Diamagnetism and the Landau bound combined

(a) A particle in the plane has H = Π² + V, where Π = p − A and ħ = 2m = 1. The field curl A is B = 3r + 2, and V = r² + r/2. Enclose its lowest energy E₀ over all angular momenta.
(b) As in (a), with V = 3r² + r/2.
(c) As in (a), with V = 4r² + r/2.

Bounds are rounded outwards (lower ones down, upper ones up). Gaps and percentages come from the rounded numbers as printed.

(a) As [Π₁, Π₂] = iB, Π² − B is a square. By the diamagnetic inequality also Π² ≥ div W − W² for any radial field W, with div W = W′ + W/r. Mixing them in shares θ and 1 − θ gives H ≥ U = V + θB + (1 − θ)(div W − W²).

θ = 1 has U = r² + 7r/2 + 2, and so E₀ ≥ 2.

θ = 0 with W = r + 1/5 has
  U = r² + r/2 + (−r² − 2r/5 + 49/25 + 1/(5r)) = r/10 + 49/25 + 1/(5r)
  r(U − 11/5) = r²/10 − 6r/25 + 1/5 = (1/10)(r − 6/5)² + 7/125 ≥ 0
so E₀ ≥ 11/5 = 2.2.

θ = 3/4 with W = 2r + 1 has
  U = r² + r/2 + (3/4)(3r + 2) + (1/4)(−4r² − 4r + 3 + 1/r) = 7r/4 + 9/4 + 1/(4r)
  r(U − 57/16) = 7r²/4 − 21r/16 + 1/4 = (7/4)(r − 3/8)² + 1/256 ≥ 0
so E₀ ≥ 57/16 > 3.56.

Upper bound. Take A azimuthal, of size r² + r. Radial states see the potential r⁴ + 2r³ + 2r² + r/2. The state ψ = e^(−a²r²/2) has ⟨rⁿ⁺²⟩/⟨rⁿ⟩ = (n + 2)/(2a²) and ⟨r⟩ = √π/(2a), and kinetic energy a². So ⟨H⟩ = a² + 2/a⁴ + 3√π/(2a³) + 2/a² + √π/(4a), which has a minimum near a = 1.59, and a = 5/3 gives E₀ ≤ 25/9 + 162/625 + 81√π/250 + 18/25 + 3√π/20 < 4.60.

So 3.56 ≤ E₀ ≤ 4.60, a gap of 27% of ⟨Π²⟩ (3.88). Numerically (uncertified) E₀ ≈ 4.561. On the same scale the lower bounds 2.00, 2.20 and 3.56 miss it by 66%, 61% and 26%, and the upper by 1.0%.

(b) θ = 1 has U = 3r² + 7r/2 + 2, and so E₀ ≥ 2.

θ = 0 with W = 5r/3 + 1/6 has
  U = 3r² + r/2 + (−25r²/9 − 5r/9 + 119/36 + 1/(6r)) = 2r²/9 − r/18 + 119/36 + 1/(6r)
  r(U − 259/72) = 2r³/9 − r²/18 − 7r/24 + 1/6 = (r − 3/4)²(2r/9 + 5/18) + 1/96 ≥ 0
so E₀ ≥ 259/72 > 3.597.

θ = 1/2 with W = 7r/3 + 1/3 has
  U = 3r² + r/2 + (1/2)(3r + 2) + (1/2)(−49r²/9 − 14r/9 + 41/9 + 1/(3r)) = 5r²/18 + 11r/9 + 59/18 + 1/(6r)
  r(U − 25/6) = 5r³/18 + 11r²/9 − 8r/9 + 1/6 = (32/27)(r − 3/8)² + 5r³/18 + r²/27 ≥ 0
so E₀ ≥ 25/6 > 4.166.

Upper bound. Take A azimuthal, of size r² + r. Radial states see the potential r⁴ + 2r³ + 4r² + r/2. The state ψ = e^(−a²r²/2) has ⟨rⁿ⁺²⟩/⟨rⁿ⟩ = (n + 2)/(2a²) and ⟨r⟩ = √π/(2a), and kinetic energy a². So ⟨H⟩ = a² + 2/a⁴ + 3√π/(2a³) + 4/a² + √π/(4a), which has a minimum near a = 1.69, and a = 5/3 gives E₀ ≤ 25/9 + 162/625 + 81√π/250 + 36/25 + 3√π/20 < 5.318.

So 4.166 ≤ E₀ ≤ 5.318, a gap of 29% of ⟨Π²⟩ (3.99). Numerically (uncertified) E₀ ≈ 5.3080. On the same scale the lower bounds 2.000, 3.597 and 4.166 miss it by 83%, 43% and 29%, and the upper by 0.25%.

(c) θ = 1 has U = 4r² + 7r/2 + 2, and so E₀ ≥ 2.

θ = 0 with W = 2r + 1/10 has
  U = 4r² + r/2 + (−4r² − 2r/5 + 399/100 + 1/(10r)) = r/10 + 399/100 + 1/(10r)
  r(U − 25/6) = r²/10 − 53r/300 + 1/10 = (1/10)(r − 1)² + 7r/300 ≥ 0
so E₀ ≥ 25/6 > 4.166.

θ = 1/2 with W = 8r/3 + 1/3 has
  U = 4r² + r/2 + (1/2)(3r + 2) + (1/2)(−64r²/9 − 16r/9 + 47/9 + 1/(3r)) = 4r²/9 + 10r/9 + 65/18 + 1/(6r)
  r(U − 9/2) = 4r³/9 + 10r²/9 − 8r/9 + 1/6 = (r − 1/3)²(4r/9 + 38/27) + 5/486 ≥ 0
so E₀ ≥ 9/2 = 4.5.

Upper bound. Take A azimuthal, of size r² + r. Radial states see the potential r⁴ + 2r³ + 5r² + r/2. The state ψ = e^(−a²r²/2) has ⟨rⁿ⁺²⟩/⟨rⁿ⟩ = (n + 2)/(2a²) and ⟨r⟩ = √π/(2a), and kinetic energy a². So ⟨H⟩ = a² + 2/a⁴ + 3√π/(2a³) + 5/a² + √π/(4a), which has a minimum near a = 1.73, and a = 5/3 gives E₀ ≤ 25/9 + 162/625 + 81√π/250 + 9/5 + 3√π/20 < 5.678.

So 4.500 ≤ E₀ ≤ 5.678, a gap of 29% of ⟨Π²⟩ (4.06). Numerically (uncertified) E₀ ≈ 5.6510. On the same scale the lower bounds 2.000, 4.166 and 4.500 miss it by 90%, 37% and 28%, and the upper by 0.67%.